A four-state model of the electric field gradient at S1 in 1,2,5-thiadiazole, bounded by hand

1,2,5-Thiadiazole, C₂H₂N₂S, is the planar ring S–N–CH–CH–N, numbered 1 to 5 in that order. The ring atoms lie on a circle in the yz plane, with z pointing from its centre to S1 and numbers increasing from +z towards +y, and outside bonds are radial. Its bonds, and their symmetric copies, are S1–N2 = 1.66, N2–C3 = 1.31, C3–C4 = 1.44 and C–H = 1.09 Å. Take the Coulomb Hamiltonian Ĥ of 6 π electrons (38 more are frozen) in 5 orbitals: π₁² π₂² π₃² of Hartree–Fock (RHF) in cc-pVDZ, and the 2 virtual π combinations closest to the STO-3G space. A is the electric field gradient at S1, Σq(3x² − r²)/r⁵ over all other charges q, about that nucleus (in a.u.).

Keep only the RHF determinant Φ and the normalized parts π₂² → π₄² of ĤΦ, π₃ → π₄ of AΦ and π₂ π₃ → π₄ π₅ of ĤΦ. In that order, rounding defines a finite model. With rows separated by semicolons, the energy above Φ's, in 0.01 Eh, is
H = [0, 10, 0, 8; 10, 65, 1, −4; 0, 1, 34, −1; 8, −4, −1, 84],
and A = −2.144 + 0.1B, with
B = [0, 0, 22, 0; 0, −20, 0, 0; 22, 0, 14, 0; 0, 0, 0, 14].
Enclose ⟨B⟩ in the lowest eigenvector ψ of H, whose eigenvalue is E₀. Bounds are rounded outwards.

The bounds on s² and 2sΔ, and the second proof's energy U, are rounded up before they are used. Widths and the percentage come from the printed numbers.

Without its first row and column, H has Gershgorin discs that start at 65 − 1 − 4 = 60, 34 − 1 − 1 = 32 and 84 − 4 − 1 = 79. By interlacing, its second eigenvalue is at least β = 32. The discs of B give −22 ≤ B ≤ 36. A trial vector with mean energy U and variance σ² is within an angle of ψ whose sine s obeys s² ≤ σ²/(σ² + (β − U)²). If B has mean b and variance Δ² in it, splitting ψ along and across it gives b − 2sΔ − s²(b + 22) ≤ ⟨B⟩ ≤ b + 2sΔ + s²(36 − b).

Φ itself has U = b = 0, σ² = 10² + 8² = 164 and Δ² = 22² = 484. So s² ≤ 164/(164 + 32²) ≈ 0.139, 2sΔ ≤ 16.5, and ⟨B⟩ lies in [−20, 22].

First-order perturbation theory gives (1, −10/65, 0/34, −8/84), and 20 times that rounds to v = (20, −3, 0, −2). Then v·v = 413, Hv = (−46, 13, −1, 4) and Bv = (0, 60, 440, −28), so U = −967/413 ≈ −2.3414044, σ² = 2302/413 − U² ≈ 0.091676, b = −124/413 ≈ −0.300 and Δ² = 197984/413 − b² ≈ 479.3. So s² ≤ 0.091676/(0.091676 + 34.341²) ≈ 7.78×10⁻⁵, 2sΔ ≤ 0.387, and ⟨B⟩ lies in [−0.69, 0.09].

Correcting each entry but the first by its residual over H_ii − U gives (20, −3 − 6/67.3, 1/36.3, −2 + 0.7/86.3), and 25 times that rounds to v = (500, −77, 1, −50). Then v·v = 258430, Hv = (−1170, 196, 7, 107) and Bv = (22, 1540, 11014, −700), so U = −605435/258430 ≈ −2.34274272, σ² = 1418814/258430 − U² ≈ 0.0016854, b = −61566/258430 ≈ −0.238 and Δ² = 124170280/258430 − b² ≈ 480.4. So s² ≤ 0.0016854/(0.0016854 + 34.343²) ≈ 1.43×10⁻⁶, 2sΔ ≤ 0.0525, and ⟨B⟩ lies in [−0.30, −0.18].

A second proof needs no gap. If H + λB − L is positive, its mean in ψ gives λ⟨B⟩ ≥ L − E₀ ≥ L − U, with U = −2.34274 from the last v. Each L is just under the lowest eigenvalue of H + λB, found numerically, at the best of 12 round λ of each sign. For λ = 0.002 and L = −2.34335 that matrix is [2.34335, 10, 0.044, 8; 10, 67.30335, 1, −4; 0.044, 1, 36.37135, −1; 8, −4, −1, 86.37135]. Eliminating from the last row up, exactly but shown rounded, leaves [1.602364, 10.370493, 0.136623; 10.370493, 67.118103, 0.953688; 0.136623, 0.953688, 36.359772], then [1.60185, 10.36691; 10.36691, 67.093089], and finally 1.60185 − 10.36691²/67.093089 ≈ 4×10⁻⁶. All pivots are positive, so ⟨B⟩ ≥ (−2.34335 + 2.34274)/0.002 = −0.305.

For λ = −0.002 and L = −2.3423 that matrix is [2.3423, 10, −0.044, 8; 10, 67.3823, 1, −4; −0.044, 1, 36.3143, −1; 8, −4, −1, 86.3143]. Eliminating from the last row up, exactly but shown rounded, leaves [1.600824, 10.370738, 0.048685; 10.370738, 67.196931, 0.953658; 0.048685, 0.953658, 36.302714], then [1.600759, 10.369459; 10.369459, 67.171879], and finally 1.600759 − 10.369459²/67.171879 ≈ 4×10⁻⁶. All pivots are positive, so ⟨B⟩ ≤ (−2.3423 + 2.34274)/(−0.002) = −0.22.

The second proof's interval is 1.4 times narrower than the first proof's best. Together they put ⟨B⟩ in [−0.3, −0.22], and this model's ⟨A⟩ in [−2.174, −2.166] a.u. Diagonalization (uncertified) gives E₀ = −2.34277, a second eigenvalue of 34.0 against β = 32, and ⟨B⟩ = −0.263, of whose size the width is 30%. With all ¹A₁ states of these orbitals, ⟨A⟩ would be −2.31; the bounds cover neither the truncation nor the rounding.